The scattering length of the potential e^(−r) + e^(−6r) in the s wave, bounded by its Born series

In the continuum in three dimensions, H = −∇² + g v(r) (ħ = 1, mass ½), with v(r) = e^(−r) + e^(−6r). At zero energy and ℓ = 0 the radial function R approaches 1 − a/r. How tightly do N Born terms confine a at g = −1.14 and g = 2, and what changes with v multiplied by e^(−r)?

Bounds are rounded outwards (lower ones down, upper ones up), as is the limit on the eigenvalues x, but coefficients in formulas go to the nearest. Percentages, except shares of μ, come from the printed numbers.

Expand r R = Σ(−g)ⁿfₙ from the free solution f₀ = r. Later orders are bounded and solve −fₙ₊₁″ = v fₙ with fₙ₊₁(0) = 0. Then a = m₀g − m₁g² + m₂g³ − …, with mₙ = fₙ₊₁(∞).

v f₀ = r e^(−r) + r e^(−6r)
f₁ = 217/108 − (2 + r)e^(−r) − (1/108 + r/36)e^(−6r)
m₀ = 217/108 ≈ 2.009259
v f₁ = 217e^(−r)/108 − (2 + r)e^(−2r) + 217e^(−6r)/108 − (217/108 + 37r/36)e^(−7r) − (1/108 + r/36)e^(−12r)
f₂ = 13527635/10668672 − 217e^(−r)/108 + (3/4 + r/4)e^(−2r) − 217e^(−6r)/3888 + (1741/37044 + 37r/1764)e^(−7r) + (1/10368 + r/5184)e^(−12r)
m₁ = 13527635/10668672 ≈ 1.267977
m₂ ≈ 0.8740140, m₃ ≈ 0.6102098, m₄ ≈ 0.4269938, m₅ ≈ 0.2989158, m₆ ≈ 0.2092724

These are moments of a positive measure μ on the eigenvalues x of the Birman–Schwinger kernel K = √v (−∇²)⁻¹ √v, and a = ∫ g dμ/(1 + gx). Here Tr K = 37/36 ≈ 1.0278 and Tr K² = 65281/127008 ≈ 0.51399, which exceeds each x², so 0 < x < 1/1.39. For g > −1.39, Jensen's inequality for dμ shows that (217g/108)/(1 + 0.631067g) is below a for repulsion and above it for attraction. For x dμ it gives a ≤ 217g/108 − 1.26798g²/(1 + 0.689298g). For (1 − 1.39x)dμ, whose mean is (m₁ − 1.39m₂)/(m₀ − 1.39m₁) ≈ 0.215171, it gives a ≥ 0.352071g/(1 + 0.215171g) + 1.65719g/(1 + 100g/139). With m₀m₂ − m₁² ≈ 0.14835, m₀m₃ − m₁m₂ ≈ 0.11784 and m₁m₃ − m₂² ≈ 0.0098317, the two-point Gauss rule sharpens the first formula to (217g/108 + 0.328004g²)/(1 + 0.794313g + 0.0662719g²). Decimals are shown rounded, while these formulas, the Born sums and the bounds use unrounded ones. The tables use such rules for N moments, fixing nodes at the ends of the range as needed (Radau, Lobatto), and gaps are relative to a as found by direct integration.

At g = −1.14 the sector has no bound state, since 1.14 < 1.39:
N | Born sum | lower | upper | gap
1 | −2.291 | −12.8 | −2.2 | 103%
2 | −3.938 | −11.5 | −8.1 | 33%
3 | −5.233 | −11.04 | −9.98 | 10%
4 | −6.264 | −10.75 | −10.322 | 4.1%
5 | −7.086 | −10.388 | −10.33556 | 0.51%
6 | −7.742 | −10.3392 | −10.336250 | 0.029%
7 | −8.266 | −10.336325 | −10.33626398 | 0.00059%
Direct integration (uncertified) gives −10.33626434, so the four-term sum misses by 39% and the Gauss rule by 0.14%.

At g = 2 the series diverges, its radius being below m₀/m₁ ≈ 1.585:
N | Born sum | lower | upper | gap
1 | 4.019 | 1.64 | 4.02 | 127%
2 | −1.053 | 1.776 | 1.939 | 8.7%
3 | 5.939 | 1.851 | 1.887 | 1.9%
4 | −3.825 | 1.86792 | 1.8754 | 0.40%
5 | 9.839 | 1.86828 | 1.868749 | 0.025%
6 | −9.291 | 1.8686896 | 1.868723 | 0.0018%
Direct integration (uncertified) gives 1.8686913, so the upper bound has 90% of the slack at N = 4.

With v multiplied by e^(−r):
v f₀ = r e^(−2r) + r e^(−7r)
f₁ = 351/1372 − (1/4 + r/4)e^(−2r) − (2/343 + r/49)e^(−7r)
m₀ = 351/1372 ≈ 0.2558309
m₁ ≈ 0.04179637, m₂ ≈ 0.007491385, m₃ ≈ 0.001361601
Now Tr K = 53/196 ≈ 0.27041 and Tr K² = 217729/6223392 ≈ 0.034986, so 0 < x < 1/5.3. For g > −5.3, 0.0506919g/(1 + 0.0609743g) + 0.205139g/(1 + 10g/53) ≤ a ≤ 351g/1372 − 0.0417964g²/(1 + 0.179235g). At g = −1.14 that is −0.360051 ≤ a ≤ −0.359914, around the integrated −0.35996737, a gap of 0.038% instead of 10%. The Gauss rule (351g/1372 + 0.0113439g²)/(1 + 0.207716g + 0.00465309g²) gives a ≤ −0.35996688. Numerically, the largest x is 1/5.484 instead of 1/1.428, and its share of μ 88% again.